Boundary terms in a cluster bound for the Hubbard model on the square lattice of coupled ladders at n = 3/4

Spin-½ electrons move on an infinite two-dimensional lattice with sites A and B in each cell. Each cell's bonds, with the far end's cell offset in brackets, are of three types:
  α (in ladders): A–B, with t = 1
  β (in ladders): A–A(0,1), B–B(0,1), with t = 1
  γ (between ladders): B–A(1,0), with t = 0.3
Each site has four bonds.

  H = −Σ_bonds t T_ij + Σ_sites U d_i,

with T_ij = Σ_σ (c†_iσ c_jσ + h.c.), n_i = n_i↑ + n_i↓ and d_i = n_i↑ n_i↓. Here U = 5. There are n = 3/4 electrons per site, or 3/2 per cell, and e is the ground-state energy per site.

Take the cluster A00 B00 A01 B01 B02 A11, with sites numbered 1 to 6 in that order. Sites are named by position, so B10 is site B of cell (1,0). Which equalities between the means of equivalent operators raise its lower bound on e most, starting from equal weights?

Bounds are rounded outwards (lower ones down, upper ones up). Gaps and percentages come from the printed numbers.

Averaging a ground state over the lattice's symmetries keeps its energy and gives equivalent terms equal means. All sites are equivalent. So if a cluster operator h has the same total coefficient, for each type of term, as one cell of H − μ Σ n_i, then 2e − 1.5μ = ⟨h⟩, which is at least the lowest level λ of h over all sectors of particle number and Sᶻ. Each bound has its own best μ, and a cluster's means refer to a mixture of the lowest states of h with the right density. The cluster has the bonds α 12 34, β 13 24 45, γ 46. Equal weights give
  h = −0.5(T_12 + T_34) − (2/3)(T_13 + T_24 + T_45) − 0.3 T_46 + (5/3)(d_1 + d_2 + d_3 + d_4 + d_5 + d_6) − μ[(1/3)(n_1 + n_2 + n_3 + n_4 + n_5 + n_6)],
and e ≥ −1.3060 at μ ≈ 0.65. The largest sector has 400 states. Some of the means that should agree are (uncertified)
  d_1 0.090, d_2 0.032, d_3 0.054, d_4 0.115, d_5 0.050, d_6 0.008;
  T_12 0.811, T_34 0.378;
  T_13 1.356, T_24 1.025, T_45 1.237;
  n_1 0.815, n_2 0.552, n_3 0.727, n_4 0.828, n_5 0.771, n_6 0.806.

Upper bounds come from trial states. Uncorrelated sites, filled at random so as to minimize just the on-site terms, have energy 0. A Hartree–Fock state in a tripled cell (local spins up to 0.25, hardly any net spin) gives e ≤ −0.7543. Separate strips holding 3/4 of the bonds, in matrix-product states of bond dimension 120, give e ≤ −0.9052. A gap is the distance from a lower bound to −0.9052, relative to the energy 0.9052 gained over the uncorrelated sites.

If operators F and G are equivalent in the lattice, a multiple of F − G may be added to h, and the best one forces ⟨F⟩ = ⟨G⟩. We write S_i for the spin at i, X_ij = Σ_σ (c†_iσ c_jσ + h.c.) n_i,−σ and S_ij = ½ c†_i σ c_j + h.c. (σ being the Pauli matrices). For the five types of operator whose means disagree most, among simple ones on up to three orbitals, imposing just the most violated relation gives
  T_23 − T_35, with mean 1.143: e ≥ −1.2556;
  n_4 T_23 − n_4 T_35, with mean 1.005: e ≥ −1.2600;
  n_5 T_23 − n_2 T_35, with mean 0.918: e ≥ −1.2632;
  n_6 T_23 − n_6 T_35, with mean 0.901: e ≥ −1.2715;
  n_4 T_12 − n_2 T_34, with mean 0.623: e ≥ −1.2774.
Each step below makes such trials and keeps the best, reoptimizing all coefficients. An arrow is a translation, and ~ another symmetry.
step | F | G | their sites | ⟨F⟩, ⟨G⟩ before | both after | lower bound | its rise as a share of the starting gap
1 | T_23 | T_35 | B00 A01 ~ A01 B02 | 0.821, −0.322 | 0.360 | −1.2556 | 13%
2 | T_45 | T_24 | B01 B02 → B00 B01 | 1.209, 0.838 | 1.073 | −1.2457 | 2.5%
3 | X_13 | X_54 | A00 A01 ~ B02 B01 | 0.461, 0.217 | 0.290 | −1.2383 | 1.8%
4 | S_6·S_24 | S_6·S_45 | A11 B00 B01 ~ A11 B01 B02 | −0.051, −0.195 | −0.114 | −1.2365 | 0.4%
5 | X_46 | X_64 | B01 A11 ~ A11 B01 | 0.217, 0.099 | 0.163 | −1.2311 | 1.3%
6 | n_6 | n_2 | A11 ~ B00 | 0.890, 0.677 | 0.751 | −1.2253 | 1.4%
7 | S_6·S_23 | S_6·S_35 | A11 B00 A01 ~ A11 A01 B02 | 0.205, 0.061 | 0.085 | −1.2229 | 0.6%
8 | n_3 T_12 | n_1 T_34 | A01 A00 B00 ~ A00 A01 B01 | 0.497, 0.341 | 0.413 | −1.2207 | 0.5%
9 | n_4 n_5 | n_1 n_3 | B01 B02 ~ A00 A01 | 0.490, 0.368 | 0.434 | −1.2176 | 0.8%

Steps 1, 3, 4, 5, 7, 8 and 9 bring in operators that h did not contain. Rounded to three decimals, the final certificate, at μ = 0.361, adds to h
  0.111(T_23 − T_35) + 0.118(T_45 − T_24) + 0.181(X_13 − X_54) + 0.089(S_6·S_24 − S_6·S_45) + 0.263(X_46 − X_64) + 0.125(n_6 − n_2) + 0.049(S_6·S_23 − S_6·S_35) + 0.067(n_3 T_12 − n_1 T_34) + 0.095(n_4 n_5 − n_1 n_3).
With 0, 1, 2, … electrons the lowest levels are about 0.00, −1.45, −2.63, −2.92, −2.977, −2.976, −2.80, −1.86, −0.60, 1.13, 2.94, 5.58, 8.56. The proved minimum gives e ≥ [−2.9769 + 0.361 × 1.5]/2 = −1.2177. A separate certificate, not shown, has less rounded coefficients, and its own minimum over all particle numbers gives −1.2176.

Optimizing the weights of H's terms imposes 13 relations and gives −1.1801. Whole families, with P_ij = c†_i↑ c†_i↓ c_j↓ c_j↑ + h.c., Y_ij = Σ_σ (c†_iσ c_jσ + h.c.)(n_i,−σ − n_j,−σ)² and R_kij = c†_k↑ c†_k↓ (c_i↓ c_j↑ + c_j↓ c_i↑) + h.c., add to that:
family | more relations | lower bound | share of that gap closed
+ X_ij | 19 | −1.1496 | 11%
+ S_k·S_ij | 24 | −1.1536 | 10%
+ R_kij | 24 | −1.1545 | 9.3%
+ n_k T_ij | 24 | −1.1598 | 7.4%
+ Y_ij | 6 | −1.1612 | 6.9%
+ d_k T_ij | 24 | −1.1615 | 6.8%
+ T_ij | 3 | −1.1619 | 6.6%
+ n_k S_i·S_j | 24 | −1.1626 | 6.4%
+ d_k S_i·S_j | 24 | −1.1705 | 3.5%
+ n_i d_j | 19 | −1.1708 | 3.4%
+ S_i·S_j | 6 | −1.1713 | 3.2%
+ P_ij | 6 | −1.1715 | 3.1%
+ n_i n_j | 6 | −1.1735 | 2.4%
+ n_k n_i n_j | 7 | −1.1764 | 1.3%
+ d_i d_j | 6 | −1.1777 | 0.9%
+ the families on up to two orbitals together | 71 | −1.1441 | 13%
The first eight families' largest mismatches at the optimized weights are X_65 0.289 against X_62 −0.032; S_2·S_46 0.042 against S_5·S_46 −0.277; R_546 0.216 against R_246 −0.013; n_2 T_56 0.709 against n_5 T_26 −0.267; Y_56 0.495 against Y_26 −0.055; d_2 T_56 0.053 against d_5 T_26 −0.040; T_56 0.937 against T_26 −0.210; n_3 S_2·S_6 0.020 against n_3 S_5·S_6 −0.129.
The last row took 9 s from a warm start, and the nine chosen relations reach 55% of its gain over their starting point.

The gap 0.2389 of the best bound splits among the terms of H by the difference of their uncertified means:
term | coefficient per site | mean in the bound | in the best trial state | part of the gap
d_i | 5 | 0.0559 | 0.0483 | −0.038
T_ij on α bonds | −0.5 | 0.6312 | 0.6339 | −0.001
T_ij on β bonds | −1 | 1.0230 | 0.8297 | 0.193
T_ij on γ bonds | −0.15 | 0.5673 | 0.0000 | 0.085

Result: −1.1441 ≤ e ≤ −0.9052, a gap of 26%. The lower bound comes from adding the families on up to two orbitals together, by a separate certificate that is not shown. The best mean-field energy found, −0.7543, is too high by 0.1509 to 0.3898.